Casimir bounds for Cr₁₀Mn₂ as an open chain of 12

Sites 1, 2, 4…9, 11, 12 are Cr³⁺ (s = 3/2); sites 3, 10 are Mn²⁺ (s = 5/2). H = Σ J Sᵢ·Sⱼ over 11 bonds (model values, cm⁻¹):
J = 12 on 1–2, 4–5, 5–6, 6–7, 7–8, 8–9, 11–12
J = 4 on 2–3, 3–4, 9–10, 10–11
Bound E₀, the lowest of its 3.8×10⁷ energies, by splitting H into solvable pieces.

Bounds are rounded outwards (lower ones down, upper ones up). Gaps, the slack and its shares come from the printed numbers.

If H is a sum of pieces, E₀ is at least the sum of their lowest eigenvalues. S(A) sums the spins on the sites A, so S(A)² = Σ s(s+1) + 2Σ Sᵢ·Sⱼ. Two such spins of sizes a and b, coupled to c (written a ⊗ b → c), have S(A)·S(B) = [c(c+1) − a(a+1) − b(b+1)]/2. Images are under (1 12)(2 11)(3 10)(4 9)(5 8)(6 7).

Minimizing each bond, E₀ ≥ −7×12×(3/2)×(3/2 + 1) − 4×4×(3/2)×(5/2 + 1) = −399. That would need S₂·S(1,3) = −3.75 − 5.25 = −9, below its minimum −7.5.

A star is a site with some of its neighbours. A linear program shares the couplings among stars:
  4 S₂·S(1,3) ≥ −4×(3/2)×(4 + 1) = −30; likewise S₁₁·S(10,12)
  4 S₄·S(3,5) ≥ −4×(3/2)×(4 + 1) = −30; likewise S₉·S(8,10)
  6 S₅·S(4,6) ≥ −6×(3/2)×(3 + 1) = −36; likewise S₈·S(7,9)
  6 S₆·S(5,7) ≥ −6×(3/2)×(3 + 1) = −36; likewise S₇·S(6,8)
  8 S₁·S₂ ≥ −8×(3/2)×(3/2 + 1) = −30; likewise S₁₁·S₁₂
  2 S₄·S₅ ≥ −2×(3/2)×(3/2 + 1) = −7.5; likewise S₈·S₉
Pairs in several pieces get their full J: 8 + 4 = 12 on 1–2; 6 + 4 + 2 = 12 on 4–5; 2×6 = 12 on 5–6, 6–7 (and pairs equivalent by symmetry). So E₀ ≥ −2×30 − 2×30 − 2×36 − 2×36 − 2×30 − 2×7.5 = −339.

Any state's mean energy bounds E₀ from above. A collinear state with 2, 4, 6, 8, 10, 12 down satisfies every bond and gives −7×27 − 4×15 = −249. In a coupled state Sᵢ acts as gᵢS(A) (projection theorem), with g = 1 at first. Joining A to B adds the energy K times the product S(A)·S(B), where K = Σ J gᵢgⱼ over the bonds between them:
  Align S(1,3) to 4: g = 3/8 for s = 3/2 and 5/8 for s = 5/2.
  Align S(10,12) to 4: g = 3/8 for s = 3/2 and 5/8 for s = 5/2.
  S(1,3) with S₂, 4 ⊗ 3/2 → 5/2: product (8.75 − 20 − 3.75)/2 = −7.5, K = 12×(3/8) + 4×(5/8) = 7, energy −52.5; g scales by (20 − 7.5)/8.75 = 10/7 and −3/7.
  S(1,2,3) with S₅, 5/2 ⊗ 3/2 → 4: product (20 − 8.75 − 3.75)/2 = 3.75, K = 0, energy 0; g scales by (8.75 + 3.75)/20 = 5/8 and 3/8.
  S(1,2,3,5) with S₄, 4 ⊗ 3/2 → 5/2: product (8.75 − 20 − 3.75)/2 = −7.5, K = 4×(125/224) + 12×(3/8) = 377/56, energy −5655/112; g scales by (20 − 7.5)/8.75 = 10/7 and −3/7.
  S(10,12) with S₁₁, 4 ⊗ 3/2 → 5/2: product (8.75 − 20 − 3.75)/2 = −7.5, K = 4×(5/8) + 12×(3/8) = 7, energy −52.5; g scales by (20 − 7.5)/8.75 = 10/7 and −3/7.
  S(1…5) with S₇, 5/2 ⊗ 3/2 → 4: product (20 − 8.75 − 3.75)/2 = 3.75, K = 0, energy 0; g scales by (8.75 + 3.75)/20 = 5/8 and 3/8.
  S₈ with S(10,11,12), 3/2 ⊗ 5/2 → 4: product (20 − 3.75 − 8.75)/2 = 3.75, K = 0, energy 0; g scales by (3.75 + 3.75)/20 = 3/8 and 5/8.
  S(8,10,11,12) with S₉, 4 ⊗ 3/2 → 5/2: product (8.75 − 20 − 3.75)/2 = −7.5, K = 12×(3/8) + 4×(125/224) = 377/56, energy −5655/112; g scales by (20 − 7.5)/8.75 = 10/7 and −3/7.
  S(1…5,7) with S(8…12), 4 ⊗ 5/2 → 3/2: product (3.75 − 20 − 8.75)/2 = −12.5, K = 12×(3/8)×(15/28) = 135/56, energy −3375/112; g scales by (20 − 12.5)/3.75 = 2 and −1.
  S(1…5,7…12) with S₆, 3/2 ⊗ 3/2 → 0: product (0 − 3.75 − 3.75)/2 = −3.75, K = 12×(75/112) + 12×(3/4) = 477/28, energy −7155/112.
So E₀ ≤ −2×52.5 − 2×5655/112 − 3375/112 − 7155/112 = −300, with S = 0.

method | certified E₀ | relative gap to −315.59
11 bonds | ≥ −399.00 | 26%
+ 10 stars | ≥ −339.00 | 7.4%
+ mixtures of S(A)², S(B)², S(A)·S(B) on pairs, ≤ 6 connected sites, stars or bicliques (<0.1 s) | ≥ −339.00 | 7.4%
SDP, ⟨O†O⟩ ≥ 0 for O linear in the spins (36 moments, <0.1 s) | ≥ −406.66 | 29%
SDP, O quadratic (1167 moments, 1 s) | ≥ −317.28 | 0.54%
collinear | ≤ −249.00 | 21%
coupled | ≤ −300.00 | 4.9%
matrix-product state (80 multiplets kept, S = 0, 1 s) | ≤ −315.59 | 0

Uncertified ⟨Sᵢ·Sⱼ⟩, averaged over images, in the matrix-product state (coupled state in brackets): −3.35 (−2.81) on 1–2, −3.67 (−4.69) on 2–3, −4.25 (−4.19) on 3–4, −2.93 (−2.81) on 4–5, −2.82 (−2.51) on 5–6, −2.83 (−2.81) on 6–7. The last split's slack, −315.59 + 339 = 23.41, divides among its pieces by how far their means in that state (from unrounded correlations) exceed their minima:
piece | mean | minimum | share with images
8 S₁·S₂ | −26.8 | −30 | 27%
6 S₆·S(5,7) | −33.9 | −36 | 18%
4 S₂·S(1,3) | −28.1 | −30 | 16%
2 S₄·S₅ | −5.85 | −7.5 | 14%
6 S₅·S(4,6) | −34.46 | −36 | 13%
4 S₄·S(3,5) | −28.7 | −30 | 11%
Rounding makes the shares total 99%.